¹²B in the p3/2–p1/2 shell model with a contact force

¹²B is modelled as three protons and five neutrons outside an inert ⁴He core, in the finite basis of the orbits 0p3/2 and 0p1/2 at ε = 0 and 3 MeV. They interact only through the contact force −C b³ δ(r₁ − r₂), for oscillator orbitals of length b, with C = 100 MeV for pairs of isospin 0 and 80 MeV for isospin 1. Bound the ground-state energy E, the lowest of 28 levels.

Bounds are rounded outwards (lower ones down, upper ones up). Gaps come from the printed numbers.

Diagonal elements of the interaction V, in MeV:
p3/2–p3/2, J = 0…3: −4.23, −3.17, −0.85, −3.17
p3/2–p1/2, J = 1, 2: −5.29, −3.17 (T = 0) and 0, −1.69 (T = 1)
p1/2–p1/2, J = 0, 1: −2.12, −2.65
Between J = 0 pairs in p3/2, p1/2, V ≈ [−4.23, −2.99; −2.99, −2.12].

Average over all determinants of protons (p3/2)³, neutrons (p3/2)⁴ (p1/2)¹. Pair counts times means of the unrounded V, isospin 0 then 1, are 7.5·(−3.175) + 13.5·(−1.411) for p3/2–p3/2 and 1.5·(−3.968) + 5.5·(−1.058) for p3/2–p1/2. With Σε = 3, this centroid gives E ≤ −51.63.

H is the sum over 28 pairs of V + (ε₁ + ε₂)/7, whose lowest eigenvalues, with their (J, T), are at least −7.658 (1, 0), −6.089 (0, 1), −3.175 (3, 0) and −2.747 (2, 0). So E ≥ 28·(−7.658) ≥ −214.43. By Yang's bound one pair state holds at most 8·6/(2·12) = 2 pairs, so filling the multiplets gives E ≥ 6·(−7.658) + 6·(−6.089) + 14·(−3.175) + 2·(−2.747) ≥ −132.43.

Minimizing ⟨H⟩ over two-body density matrices that obey necessary conditions gives a lower bound. Coupled to good angular momentum, the matrix has 15 entries, with ⟨T²⟩ ≥ 2. D, Q and G require ⟨O†O⟩ ≥ 0 for O = aa, a†a† and a†a, and T1 and T2 require ⟨O†O + OO†⟩ ≥ 0 for a†a†a† and a†a†a, in blocks labelled by the rank and isospin of O. Where a row's optimum clearly violates a block not yet imposed, one is named. The last row gives up isospin averaging, to fix exactly Z = 3 valence protons.
conditions | blocks, largest size | E ≥ | gap | violated eigenvalue | time
D | 6, 3 | −184.60 | 3275% | G(1, 0): −4.0 | 10 ms
DQ | 12, 3 | −76.82 | 539% | G(1, 0): −0.71 | 20 ms
DG | 14, 4 | −64.33 | 222% | Q(1, 0): −0.10 | 20 ms
DQG | 20, 4 | −61.59 | 153% | T2(3/2, 1/2): −0.096 | 20 ms
+T1 | 27, 5 | −61.43 | 149% | T2(3/2, 1/2): −0.037 | 30 ms
+T2 | 36, 17 | −61.27 | 145% | – | 50 ms
+sharp Z | 40, 33 | −56.35 | 20% | – | 0.1 s
From above, Hartree–Fock (70 ms) gives −52.65 and diagonalization (28 states, 10 ms) gives −55.57. So −56.35 ≤ E ≤ −55.57 MeV, with the lower bound from the +sharp Z row, whose own certificate isn't printed. Gaps to that upper bound are shares of 3.94 MeV, the trial state's gain below the centroid.

In the trial state, the DQG certificate's squares make up its gap of 6.02 MeV (G 75%, Q 25%). Of its 8 G blocks, these matter most. Listed, from unrounded values, are the lowest eigenvalue at the DQ optimum, the MeV lost if the block is dropped, its squares' value in the trial state, and the main transitions in its leading square.
block | eigenvalue | loss | value | transitions
(1, 0) | −0.71 | 11 | 4.44 | 60% p1/2→p3/2, 17% p3/2→p3/2, 16% p3/2→p1/2
(2, 0) | −0.23 | 0.024 | 0.07 | 73% p1/2→p3/2, 27% p3/2→p1/2

The orbits' occupations (uncertified), and the number of pairs in the fullest J = 0 isotriplet, with I the total spin:
optimum | p3/2 | p1/2 | pairs | ⟨I²⟩
DQ | 5.80 | 2.20 | 4.90 | −15.2
DQG | 6.19 | 1.81 | 2.64 | 0.0
+T1 | 5.93 | 2.07 | 2.25 | 0.01
+T2 | 5.92 | 2.08 | 2.30 | 0.0
Hartree–Fock | 6.49 | 1.51 | 2.00 | 5.0
diagonalization | 6.33 | 1.67 | 2.03 | 2.0

Neighbouring nuclei, with the same H, have these two lower bounds and upper bound:
nucleus | DQG | +T2, proton number fixed exactly | E ≤
¹⁰B | −46.87 | −41.55 | −39.85
¹¹B | −55.70 | −52.13 | −50.15
¹²B | −61.59 | −56.35 | −55.57
Removing a neutron from ¹²B changes E by 3.44 to 6.20 MeV.